The best order of 5 unequal ions in a linear harmonic trap

5 classical particles move on the x axis: 3 of kind A (charge q = 1, trap energy 1.5x²) and 2 of kind B (charge q = 2, trap energy x²). A pair at distance r adds qq′/r. Find the order in the ground state, and enclose its energy E₀.

Bounds, including the cost of other orders, are rounded outwards (lower ones down, upper ones up), and the closest rival's energy down and its slack up. Percentages come from the printed bounds.

Clusters first. Write each trap energy as kx²/2. The k total 13, so Lagrange's identity bounds the trap energy below by Σ_pairs kk′r²/26, and each pair can be minimized alone.
pair | number | energy | best r | minimum
AA | 3 | (9/26)r² + 1/r | 1.13 | 1.3270
AB | 6 | (3/13)r² + 2/r | 1.63 | 1.8401
BB | 1 | (2/13)r² + 4/r | 2.351 | 2.5517
So E₀ ≥ 17.57. The sum of a triple's three such pair energies has the minimum (certified as below) AAA 4.442 (×1), AAB 5.346 (×6), BAB 6.396 (×3). Each pair lies in 3 triples, and dividing the total by 3 gives E₀ ≥ 18.56. The 5 clusters of 4, divided by 3, give 19.31.

In a fixed order each pair energy is convex in x′ − x, so it lies above its tangent at trial positions, a constant force qq′/r². The particles then decouple. With G the net force on one from the others, minimizing kx²/2 − Gx gives E ≥ E_trial − Σ (kx − G)²/(2k) for that whole order. Take BAAAB at −1.7, −0.6, 0, 0.6, 1.7. For each later particle, a row gives the distance, the pair energy and the force on that particle.
B₁ | 1.1, 1.818, 1.653 | 1.7, 1.176, 0.692 | 2.3, 0.87, 0.378 | 3.4, 1.176, 0.346
A₂ | 0.6, 1.667, 2.778 | 1.2, 0.833, 0.694 | 2.3, 0.87, 0.378
A₃ | 0.6, 1.667, 2.778 | 1.7, 1.176, 0.692
A₄ | 1.1, 1.818, 1.653
particle | G | kx | slack
B₁ | −3.069 | −3.4 | 0.027
A₂ | −2.197 | −1.8 | 0.026
A₃ | 0 | 0 | 0
A₄ | 2.197 | 1.8 | 0.026
B₅ | 3.069 | 3.4 | 0.027
The rows' pair energies sum to 5.04 + 3.37 + 2.843 + 1.818, and the trap adds 6.860. The minimum for BAAAB is therefore in [19.82, 19.94].

trial for BAAAB | lower | upper | gap/E₀
equal spacing 0.8 from −1.6, matched to the equilibrium | 16.0 | 20.6 | 23%
equilibrium rounded to 0.1 | 19.82 | 19.94 | 0.60%
equilibrium rounded to 0.01 | 19.9098 | 19.9117 | 0.0095%
equilibrium rounded to 0.001 | 19.911306 | 19.911342 | 0.00018%
Measured from the final upper bound, the cluster bounds leave 12%, 6.8% and 3.0%.

The closest rival, AAABB, taken at −1.2, −0.6, 0, 0.8, 2, has the unbalanced forces −0.5675, 0.4837, −0.1528, 0.2676, −0.2311, so it can't go below its energy less its slack, 22.162 − 0.128 = 22.034. Certifying all 6 orders (up to reflection) at their equilibria, in interval arithmetic, took under 0.01 s.
rank | order | spacings | E, at least
1 | BAAAB | 1.04, 0.62, 0.62, 1.04 | 19.911336
2 | AAABB | 0.65, 0.59, 0.81, 1.17 | 22.14
3 | ABAAB | 0.75, 0.79, 0.61, 1.04 | 22.20
4 | AABAB | 0.63, 0.73, 0.75, 1.03 | 22.81
5 | ABABA | 0.74, 0.79, 0.79, 0.74 | 24.62
6 | AABBA | 0.62, 0.71, 0.94, 0.72 | 25.42
The first equilibrium's energy is at most 19.911337. So 19.911336 ≤ E₀ ≤ 19.911337, and the ground state is BAAAB. Any inequivalent order costs at least 2.2 more, about 11% of E₀.